One electron on the bare nuclei of C₅H₆NP (SMILES Pc1ccccn1)

The 13 nuclei of C₅H₆NP are fixed by this idealized Z-matrix, in bohr and degrees:
P1
C2 P1 3.4
C3 C2 2.65 P1 122
C4 C3 2.65 C2 119 P1 180
C5 C4 2.65 C3 119 C2 0
C6 C5 2.6 C4 118 C3 0
N7 C6 2.55 C5 124 C4 0
H8 P1 2.65 C2 96 C3 135
H9 P1 2.65 C2 96 C3 −135
H10 C3 2.05 C2 121 P1 0
H11 C4 2.05 C3 120 C2 180
H12 C5 2.05 C4 121 C3 180
H13 C6 2.05 C5 121 C4 180
One nonrelativistic electron in ℝ³ has H = −½Δ − Σ Zᵢ/rᵢ in atomic units. We enclose the deepest levels of this ion, C₅H₆NP⁵⁷⁺.

Bounds are rounded outwards (lower ones down, upper ones up). Percentages come from the printed numbers.

Near a nucleus Z, the other 12 attract by Φ + U₁ + U₂ + …, where the multipole Uₗ has the angular mean square (Mₗrˡ)²/(2l+1), so M₁ is the field. Its 1s level should be near e = −Z²/2 − Φ. Distances are shown rounded, but all sums use them unrounded.
P1: Φ = 6/3.4 + 6/5.30 + 6/7.74 + 6/8.62 + 6/7.47 + 7/5.08 + 2×1/2.65 + 1/5.62 + 1/9.38 + 1/10.7 + 1/8.96 ≈ 7.793, so e ≈ −120.293. The fields, 0.52 from C2, 0.27 from N7, 0.21 from C3, 0.14 from H8 and 8 more, combine to M₁ = 1.27; M₂ = 0.205 and M₃ = 0.069.

Cutting space into disjoint balls and their exterior, with Neumann conditions, lowers every level. For a nucleus alone in a ball of radius d, the slopes of hydrogen's regular s and p solutions at Zd give floors, in units of Z²: P (d = 1) has its first two levels above −0.501×225 and −0.126×225; N (d = 0.7) has no level under −0.508×49; C (d = 0.7) has no level under −0.522×36; H (d = 0.6) has no level under −2.557. In N7's ball the others attract by at most Σ Z/(distance − 0.7) ≈ 15/4.38 + 2×6/1.85 + 6/3.84 + 6/4.57 + 6/3.85 + 2×1/4.48 + 1/5.70 + 1/6.62 + 1/5.69 + 1/3.19, which rounds up to 15.6. The exterior's potential is harmonic, so it is lowest on some ball's surface. For each ball, here are that attraction, the floors under its first two levels, and the floor under the potential on its surface.
ball | others | first | second | surface
P1 | 10.0 | −122.8 | −38.4 | −25.0
C2 | 18.3 | −37.1 | – | −26.9
C3 | 15.9 | −34.7 | – | −24.5
C4 | 14.7 | −33.5 | – | −23.3
C5 | 14.6 | −33.4 | – | −23.2
C6 | 15.4 | −34.2 | – | −24.0
N7 | 15.6 | −40.5 | – | −25.6
H8 (the worst H) | 14.5 | −17.1 | – | −16.2
So at most one level lies under ρ = −40.5, set by N7's first level, and the ground energy is at least −122.8, against −1682 for the united atom. The balls tried give no ρ a full hartree above the 1s levels of C and N, so those aren't enclosed.

With that count, Temple's lower bound lies about σ²/(−40.5 − e) under the energy of a trial function with variance σ². A plain 1s has σ² ≈ M₁²/Z² + 9M₂²/2Z⁴ + 45M₃²/Z⁶. The factor 1 + Σ Uₗ(1/(lZ²) + r/((l+1)Z)), over l ≤ L, cancels those multipoles and gains about 9M₁²/4Z⁴ + 15M₂²/2Z⁶ + 525M₃²/8Z⁸.
P1: σ² ≈ 1.27²/225 + 0.205²/11250 + 0.069²/253125 ≈ 0.0072, and with every remainder bounded it is at most 0.0073, costing 0.0073/79.8 = 9.1×10⁻⁵. Polarizing gains 7.2×10⁻⁵ + 2.8×10⁻⁸ + 1.2×10⁻¹⁰, and leaves σ² ≤ 4.3×10⁻⁶, 5.9×10⁻⁸, 3.8×10⁻⁸ for L = 1, 2, 3.

Temple's and Ritz's bounds take 0.1 s of interval arithmetic. The table has the level's enclosure without polarization, its widths before rounding as L grows, and the best enclosure.
level | near | L=0 | widths at L=1, 2, 3 | best | width/Φ
1 | P1 | [−120.292694, −120.292603] | 5×10⁻⁸, 7×10⁻¹⁰, 4×10⁻¹⁰ | [−120.292675381, −120.292675380] | 1×10⁻⁸%

To more digits P1's e is in [−120.2926032, −120.2926031], so level 1 lies between 7.21×10⁻⁵ and 7.23×10⁻⁵ below it. The balls' −122.8 was 2.1% too low.